Weighted clusters for a compass–Γ-type model on the hyperkagome lattice, K = (1, 1, 1), Γ = 0.5

Spins 1/2 with Pauli matrices σ = (X, Y, Z) sit on the infinite hyperkagome lattice (corner-sharing triangles in three dimensions). Its 3D cell has six sites (A1, A2, B1, B2, C1, C2), and B1(−1,−1,0) is B1 shifted by (−1,−1,0) cells. Each cell's twelve bonds form three symmetry classes:
class 1, K₁ = 1: x-bonds A1–B1, A2–B1(−1,−1,0); y-bonds A1–B2, A2–B2 (making chains)
class 2, K₂ = 1: x-bonds A1–C1, A2–C2(0,0,1); y-bonds A1–C2, A2–C1(−1,0,0) (making chains)
class 3, K₃ = 1: z-bonds B1–C1(0,1,0), B1–C2, B2–C1, B2–C2(0,0,1) (making chains)
H = Σ K σᵞᵢσᵞⱼ + Γ Σ (σᵅᵢσᵝⱼ + σᵝᵢσᵅⱼ) counts each bond once, with Γ = 0.5. Here γ is the bond's own axis, and α and β are the other two. Bound the ground-state energy per site, e.

Bounds are rounded outwards (lower ones down, upper ones up). Unless stated otherwise, gaps and percentages come from the printed numbers.

Let k₁, k₂, k₃ be the means of ⟨σᵞσᵞ⟩ over each class and g₁, g₂, g₃ those of ⟨σᵅσᵝ + σᵝσᵅ⟩ over each class. Then e = (2/3)k₁ + (2/3)k₂ + (2/3)k₃ + (1/3)g₁ + (1/3)g₂ + (1/3)g₃. A symmetry that permutes the bonds' axes permutes X, Y and Z with them, by a rotation that includes time reversal if the permutation is odd. One bond is diagonal in Bell states, with levels −1, −1, 0, 2. Term by term, e ≥ −2 × 1 = −2.0000.

Any state bounds e from above. These repeat a unit along the given cell vectors, perhaps with commuting or disjoint gates on top, so that interval arithmetic can evaluate them on the infinite lattice.
optimized unit | repeated by | e ≤
twelve unentangled spins | (1,1,0) (1,0,1) (0,1,1) | −1.3832
twelve spins with 24 commuting gates exp(−iθSᶻSᶻ), one a bond, in local axes | (1,1,0) (1,0,1) (0,1,1) | −1.3988
one 13-site and one 11-site cluster | (2,1,1) (0,1,1) (0,1,−1) | −1.3947
one 13-site and one 11-site cluster joined by two 4-site and three 3-site gates | (2,1,1) (0,1,1) (0,1,−1) | −1.4000

For Anderson's cluster bound, spread one cell's total couplings, 4 for k₁, 4 for k₂, 4 for k₃, 2 for g₁, 2 for g₂ and 2 for g₃, over the matching terms in a cluster, to make an operator W. Averaged over its symmetry copies, ⟨W⟩ = 6e in the ground state, so e ≥ λ/6 for its lowest eigenvalue λ. The weights can be tuned, and other terms added with weights that cancel over equivalent places, since neither changes that average. These are five of 37 clusters tried with tuned weights, each the best trade-off of bound and simplicity in its size range, except III, picked as a weaker contrast:
I, C1 with its four neighbours: C1, A1, A2(1,0,0), B2, B1(0,−1,0)
II, C1 with its four neighbours and two further sites: C1, A1, A2(1,0,0), B2, B1(0,−1,0), B1, B2(1,0,0)
III, B1 with its four neighbours and two further sites: B1, A1, A2(1,1,0), C2, C1(0,1,0), B2, B2(1,1,0)
IV, a class-2 bond with its five neighbours and one further site: A1, C1, B2, A2(1,0,0), B1(0,−1,0), C2, B1, A2(0,0,−1)
V, B1 with its four neighbours and six further sites: B1, A1, A2(1,1,0), C2, C1(0,1,0), B2, B2(1,1,0), C1, C2(1,1,1), B2(0,1,0), B2(0,0,−1)

The table has certified lower bounds on e, with the number of free weights in brackets. The gap is from a row's best bound to the best trial state's energy, relative to that energy's magnitude, 1.4000.
cluster | sites | bonds by class | equal weights | tuned weights | added pair terms | added four-site terms | gap | seconds
I | 5 | 2+2+2 | −1.4290 | none free | none free | none free | 2.1% | <0.1
II | 7 | 4+2+2 | −1.4583 | −1.4253 (2) | −1.4093 (13) | not run | 0.66% | 0.3
III | 7 | 4+2+2 | −1.5767 | −1.5194 (2) | −1.5179 (13) | not run | 8.4% | 0.2
IV | 8 | 3+4+3 | −1.4426 | −1.4213 (14) | −1.4073 (139) | not run | 0.52% | 8
V | 11 | 4+4+6 | −1.5349 | −1.5159 (8) | −1.4071 (58) | not run | 0.51% | 22
On V, tuned weights close 14% of the gap from −1.5349 and added pair terms 81%. The 5 sites of I beat the 7 of III by 0.0889.

Number the sites of II from 1 to 7. Each row's terms share its weight evenly.
for | terms | equal weight | mean in a ground state of that W | tuned weight
k₁ | 2–4, 3–5 | 2 | −0.314 | 3.5
k₁ | 2–6, 3–7 | 2 | −0.784 | 0.5
k₂ | 1–2, 1–3 | 4 | −0.378 | 4
k₃ | 1–4, 1–5 | 4 | −0.712 | 4
g₁ | 2–4, 3–5 | 1 | −0.624 | 1.7
g₁ | 2–6, 3–7 | 1 | −0.185 | 0.3
g₂ | 1–2, 1–3 | 2 | −0.454 | 2
g₃ | 1–4, 1–5 | 2 | −0.237 | 2
Equal weights let k₁ be −0.784 on 2–6 but −0.314 on the equivalent 2–4. Tuning gives these two terms the weights 0.25 and 1.8, and both means become −0.536 in a mixture of the tuned W's lowest states. With these rounded weights, interval Cholesky factorization proves W ≥ −8.5526, so e ≥ −1.4255. The table's −1.4253 comes from a separate certificate, with the weights tuned to seven decimals.

That optimum still tells apart operators that the lattice makes equivalent. Added terms equalize the sets (a), (b) and (c) in turn, each the best of up to four tried, using three of the eleven further free weights.
set | added terms | mean just before its turn | weight
(a) | X₂Y₄, Y₃X₅ | 0.306 | −0.3
(a) | X₃Y₇, Y₂X₆ | 0.594 | 0.3
(b) | Z₃X₅, Z₂Y₄ | 0.053 | 0.2
(b) | Z₂X₆, Z₃Y₇ | −0.081 | −0.2
(c) | Z₂Z₄, Z₃Z₅ | −0.083 | −0.1
(c) | Z₂Z₆, Z₃Z₇ | 0.100 | 0.1
The eight earlier weights are now 3.5, 0.5, 4, 4, 1.9, 0.1, 2, 2. With this rounding, W ≥ −8.4725, so e ≥ −1.4121, a gain of 0.0134. With unrounded weights, the three steps bring 73.2%, 17.4% and 9.4% of the gain. The table's −1.4093 comes from a separate certificate, with all 13 free weights tuned to seven decimals.

The best lower bound is the table's entry for V with added pair terms, whose certificate isn't printed. So −1.4071 ≤ e ≤ −1.4000, which is 0.0168 to 0.0239 below the unentangled state's −1.3832. Diagonalizing 12 sites with periods (1,1,0) (1,0,1) (0,1,1) gives an uncertified −1.4012.
uncertified mean | optimum of cluster V | best trial state | difference × coefficient in e
k₁ | −0.4686 | −0.4606 | 0.0053
k₂ | −0.3702 | −0.3307 | 0.0263
k₃ | −0.6397 | −0.6483 | −0.0057
g₁ | −0.4923 | −0.5112 | −0.0063
g₂ | −0.4905 | −0.5278 | −0.0124
g₃ | −0.2815 | −0.2818 | −0.0001
The last column adds up to 0.0071, which is cluster V's gap.

Retuning cluster IV, without added terms, at other values of Γ gives these bounds, beside some of its uncertified means:
Γ | e ≥ | g₁ | g₂ | g₃
−0.1 | −1.1254 | 0.28 | 0.24 | 0.09
0.1 | −1.1301 | −0.32 | −0.31 | −0.15
0.3 | −1.2614 | −0.40 | −0.47 | −0.24
0.7 | −1.5963 | −0.45 | −0.60 | −0.31
0.9 | −1.7822 | −0.48 | −0.64 | −0.32
1.3 | −2.1778 | −0.55 | −0.66 | −0.32
Used as a trial state at another Γ, the original ground state has energy e + ((2/3)g₁ + (2/3)g₂ + (2/3)g₃)(Γ − 0.5), which can't be below that row's bound. Since e ≤ −1.4000, Γ = 0.9 gives (2/3)g₁ + (2/3)g₂ + (2/3)g₃ ≥ (−1.7822 + 1.4000)/0.4 ≥ −0.956 and Γ = 0.3 gives (2/3)g₁ + (2/3)g₂ + (2/3)g₃ ≤ (−1.2614 + 1.4000)/(−0.2) ≤ −0.693.